Heat-bath dynamics of a binary source with two bits of memory

A doubly infinite stationary sequence of bits continues with a 1 after 00, 01, 10 and 11 with probabilities 1/3, 2/3, 2/3 and 2/3. At rate 1 each site is redrawn given all the others. Bound the generator's gap Δ in equilibrium.

All bounds are rounded outwards (lower ones down, upper ones up). The percentage width comes from the printed bounds.

Minus the generator is H = Σhᵢ, with projectors hᵢ = 1 − (conditional average over site i). In each context, with a dot for that site, the odds of 0:1 are
8:1 in 00·00
2:1 in 00·01 10·00
1:1 in 00·10 00·11 01·00 11·00
1:4 in 01·01 10·10 10·11 11·01
1:2 in 01·10 01·11 10·01 11·10 11·11

Path coupling gives Δ ≥ κ if a one-site difference between two copies always heals faster, by κ, than it spreads. It spreads to a neighbour at the difference of that neighbour's two flip rates. The worst contexts, one for each net rate:
context | healing rate | spreading rates at offsets −2,−1,1,2 | net
0000·0001 | 1 | 2/9, 7/18, 7/18, 1/3 | −1/3
0000·0010 | 1 | 2/9, 7/18, 7/15, 3/10 | −17/45
1000·0001 | 1 | 1/3, 7/18, 7/18, 1/3 | −4/9
0100·0001 | 1 | 3/10, 7/15, 7/18, 1/3 | −22/45
0100·0010 | 1 | 3/10, 7/15, 7/15, 3/10 | −8/15
So it fails.

On 2 free sites (in parentheses) between fixed ones, the slowest blocks of H are
00(00,01,10,11)00: [[4,−2,−2,0], [−16,25,0,−9], [−16,0,25,−9], [0,−9,−9,18]]/18, eigenvalues 0, 11/18, 25/18, 2
00(00,01,10,11)01 (and 1 more with this spectrum): [[40,−30,−10,0], [−60,105,0,−45], [−80,0,152,−72], [0,−45,−18,63]]/90, characteristic polynomial x(x − 2)(270x² − 540x + 221), eigenvalues 0, (90 − 7√30)/90, (90 + 7√30)/90, 2
00(00,01,10,11)10 (and 3 more with this spectrum): [[5,−3,−2,0], [−3,6,0,−3], [−4,0,8,−4], [0,−3,−2,5]]/6, eigenvalues 0, 5/6, 7/6, 2
01(00,01,10,11)01 (and 3 more with this spectrum): [[35,−20,−15,0], [−10,30,0,−20], [−15,0,39,−24], [0,−10,−6,16]]/30, characteristic polynomial x(x − 2)(45x² − 90x + 44), eigenvalues 0, (15 − √5)/15, (15 + √5)/15, 2
10(00,01,10,11)01: [[10,−5,−5,0], [−10,22,0,−12], [−10,0,22,−12], [0,−3,−3,6]]/15, eigenvalues 0, 8/15, 22/15, 2

On 3 free sites, the slowest blocks of H are
00(000,001,010,011,100,101,110,111)00: [[6,−2,−2,0,−2,0,0,0], [−16,31,0,−9,0,−6,0,0], [−16,0,34,−9,0,0,−9,0], [0,−9,−9,27,0,0,0,−9], [−16,0,0,0,31,−6,−9,0], [0,−12,0,0,−12,36,0,−12], [0,0,−9,0,−9,0,27,−9], [0,0,0,−9,0,−6,−9,24]]/18, characteristic polynomial x(x − 3)(9x² − 29x + 21)(2916x⁴ − 16848x³ + 33948x² − 27564x + 7105), eigenvalues 0, 0.478, (29 − √85)/18, 1.35, 1.62, …
00(000,001,010,011,100,101,110,111)01 (and 1 more with this spectrum): [[50,−30,−10,0,−10,0,0,0], [−60,135,0,−45,0,−30,0,0], [−80,0,197,−72,0,0,−45,0], [0,−45,−18,108,0,0,0,−45], [−80,0,0,0,185,−60,−45,0], [0,−60,0,0,−30,150,0,−60], [0,0,−45,0,−45,0,162,−72], [0,0,0,−45,0,−30,−18,93]]/90, eigenvalues 0, 0.481, 1.11, 1.31, 1.57, …

A short certificate, checked exactly, is M = 0.5{h₁,h₂} + 0.5{h₂,h₃} + {h₁,h₃} + ΣᵢΣ_P aᵢ(P) Pᵢ ≥ 0, where h = ΣP, with one projector P for each context:
context | a₁, a₂, a₃ | 1 − Σa
00·00 | 0.3, 0.15, 0.3 | 0.25
00·01 | 0.7, −0.17, 0.22 | 0.25
00·10 | 0.1, 0.4, 0.25 | 0.25
00·11 | 0.2, 0.3, 0.25 | 0.25
01·00 | 0.25, 0.4, 0.1 | 0.25
01·01 | 0.2, 0.5, 0.05 | 0.25
01·10 | −0.2, 1.05, −0.1 | 0.25
01·11 | 0.3, 0.6, −0.15 | 0.25
10·00 | 0.2, −0.17, 0.72 | 0.25
10·01 | 0.6, −0.4, 0.55 | 0.25
10·10 | 0.1, 0.5, 0.15 | 0.25
10·11 | 0.4, 0.2, 0.15 | 0.25
11·00 | 0.23, 0.3, 0.22 | 0.25
11·01 | 0.1, 0.2, 0.45 | 0.25
11·10 | −0.15, 0.6, 0.3 | 0.25
11·11 | 0.4, 0.05, 0.3 | 0.25
The anticommutators have total weight 1 at each distance up to 2, as in H², and farther terms commute and have products ≥ 0. So the translates of M add up to at most H² − 0.25H, and Δ ≥ 0.25.

The transfer matrix on 00, 01, 10, 11 is [[2,1,0,0], [0,0,1,2], [1,2,0,0], [0,0,1,2]]/3. From x(x − 1)(9x² − 3x − 1) = 0 its top eigenvalue is 1, with left vector (1, 1, 1, 2) and right (1, 1, 1, 1). So P(000) = 2/15, P(001) = 1/15, P(010) = 1/15, P(011) = 2/15, P(100) = 1/15, P(101) = 2/15, P(110) = 2/15, P(111) = 4/15.

Upper bounds. A test function Σₓe^(ikx)uₓ gives Δ ≤ f/S, its Dirichlet form over its variance, per site. Below, [w] is 1 where the string w occurs and 0 elsewhere. For u = [00] at k = 0, f sums probability × rate × |change|² over one direction of each move that contributes: 00(1→0)00 1/135 × 8/9 × 4; 00(1→0)01 2/135 × 2/3 × 4; 00(1→0)1 2/45 × 1/2 × 1; 10(1→0)00 2/135 × 2/3 × 4; 10(1→0)01 4/135 × 1/3 × 4; 10(1→0)1 4/45 × 1/5 × 1; 1(1→0)00 2/45 × 1/2 × 1; 1(1→0)01 4/45 × 1/5 × 1. S is the Fourier sum of the covariances at all distances. The best few distinct bounds from each length of string, with k the best multiple of π/2 or π/3 for each u:
u | mean | covariance at distance 0, 1, … | k | S | f | Δ ≤
[0] | 2/5 | 6/25, 1/25, 1/25 | 0 | 12/25 | 1246/6075 | 0.428
[00] | 1/5 | 4/25, 7/75, 11/225 | 0 | 14/25 | 1366/6075 | 0.402
[11] | 2/5 | 6/25, 8/75, 4/225 | 0 | 14/25 | 98/225 | 7/9
[000] | 2/15 | 26/225, 16/225, 28/675 | 0 | 98/225 | 26/135 | 65/147
[111] | 4/15 | 44/225, 8/75, 32/675 | 0 | 124/225 | 1168/2025 | 292/279
[0000] | 4/45 | 164/2025, 104/2025, 64/2025, 112/6075 | 0 | 44/135 | 1804/10935 | 41/81
Optimizing u on 3, 4, 5, 7, 9 sites (4, 8, 16, 64, 256 parameters, 0.7 s) gives Δ ≤ 0.353, 0.349, 0.347, 0.346, 0.346 at k = 0.

Lower bounds. Let εₘ be the least nonzero level of m consecutive terms with the worst fixed boundary. Terms more than 2 apart commute, so their products are ≥ 0, and ‖h‖ ≤ 1. Squaring the block and adding its translates, as Knabe did, then gives Δ ≥ (mεₘ − 2²)/(m − 2), which no length below makes positive. More flexibly, a semidefinite program makes Σᵢⱼhᵢhⱼ/(m − |i − j|) − γΣhᵢ/m + Y⊗1 − 1⊗Y ≥ 0 on the block, where Y acts on the excited states of m − 1 terms, within each class of strings that they connect. Over all translates Y cancels and only distant products are missing, so H² ≥ γH and Δ ≥ γ.
m | largest matrix | εₘ ≥ | that boundary | unknowns in Y | γ | seconds
3 | 8 | 0.4776 | 00…00 | 96 | 0.261 | 0.1
4 | 16 | 0.4112 | 00…00 | 448 | 0.299 | 0.2
5 | 32 | 0.3770 | 00…00 | 1920 | 0.321 | 3
6 | 64 | 0.3588 | 00…00 | 7936 | 0.335 | 94
7 | 128 | 0.3493 | 00…00 | – | not run | 0.2
8 | 256 | 0.3443 | 00…00 | – | not run | 0.8

What mattered at m = 5. Each version of that inequality is limited by a worst block state (uncertified), whose products at distance 0, 1, … add up to about the best γ, in units of its energy. With Y = 0 it has 12.8, 22.7, 29.0, 22.7, 12.8% of its energy on successive terms, whereas Y forces equal shares.
version | % of its energy in the leading contexts | products by distance | γ
Y = 0 | 00·00: 38, 00·10: 12, 01·00: 12, 00·01: 9, the rest: 29 | 1.000, −0.543, −0.312, 0.002, 0.0002 | 0.147
no products beyond distance 2 | 00·00: 32, 00·01: 11, 10·00: 11, 00·10: 10, the rest: 36 | 1.000, −0.436, −0.298 | 0.266
full | 00·00: 21, 00·01: 13, 10·00: 13, 00·10: 8, the rest: 45 | 1.000, −0.380, −0.319, 0.013, 0.008 | 0.321

So 0.335 ≤ Δ ≤ 0.346, a width of 3.2% of the upper bound.